Frustrating spins 5/2 and 7/2 on a tetrahedron with a dangling site

Sites 1, 2, 3, 5 have spin s = 5/2; site 4 has spin s = 7/2. H = Σ J Sᵢ·Sⱼ over 7 bonds:
J = 3 on 4–5
J = 1 on 1–2, 1–4, 2–3, 3–4
J = x on 1–3, 2–4
As x rises from 0, bound the first point x* at which the ground state's total spin changes.

Bounds are rounded outwards (lower ones down, upper ones up), and the intercepts and slopes of the states' lines are rounded up.

Write H = A + xB. For x ≤ 0, Lieb–Mattis applies to the sublattices {1,3,5} and {2,4}, of spins 3×5/2 = 15/2 and 5/2 + 7/2 = 6, so S = 3/2. Let E be the lowest energy with S = 3/2, and F that of the other 13 sectors. Certified diagonalization (<0.1 s) gives, at x = 0:
S | multiplets | energy ≥ | slope ⟨B⟩ ≤
1/2 | 48 | −59.596 | 9.311
3/2 | 90 | −65.362 | 14.400
5/2 | 120 | −62.894 | 13.867
7/2 | 136 | −59.401 | 13.155
9/2 | 136 | −54.844 | 12.295
The 9 sectors left out have energy ≥ −49.165.

Split B into solvable pieces:
  S₁·S₃ ≥ −(5/2)×(5/2 + 1) = −8.75
  S₂·S₄ ≥ −(5/2)×(7/2 + 1) = −11.25
So B ≥ −8.75 − 11.25 = −20. By Weyl, F ≥ −62.894 − 20x while E's state at x = 0 gives E ≤ −65.361 + 14.4x, so x* ≥ 2.467/34.4 ≥ 0.0717.

E and F are concave, so they lie above their chords and below their states' lines ⟨A⟩ + x⟨B⟩. The spin holds while one of E's lines is under F's chords, and has changed once one of F's lines is under E's chords.
x = 2: E ≥ −70.13 with line −32.201 − 18.963x, and F ≥ −68.683 (S = 5/2) with line −32.753 − 17.964x.
  −65.361 + 14.4x minus F's chord is −2.467 at 0 and 32.122 at 2, so x* ≥ 2×2.467/34.589 ≥ 0.14.
x = 1: E ≥ −51.42 with line −33.048 − 18.371x, and F ≥ −51.038 (S = 5/2) with line −33.903 − 17.133x.
  −65.361 + 14.4x minus F's chord is −2.467 at 0 and 0.077 at 1, so x* ≥ 1×2.467/2.544 ≥ 0.96.
x = 0.5: E ≥ −58.244 with line −65.256 + 14.026x, and F ≥ −56.275 (S = 5/2) with line −62.412 + 12.277x.
  [0.5, 1] is safe: at worst, where two of E's lines meet at 32.208/32.397, −51.311 < −51.100.
  [1, 2] is safe: at worst, at 1, −51.419 < −51.038.

So S = 3/2 for every x up to 2, and x* is larger, if it exists. Classical spins start to cant near 0.833. Further diagonalization finds a ground state with S = 3/2 at x = 3, 5 and 10.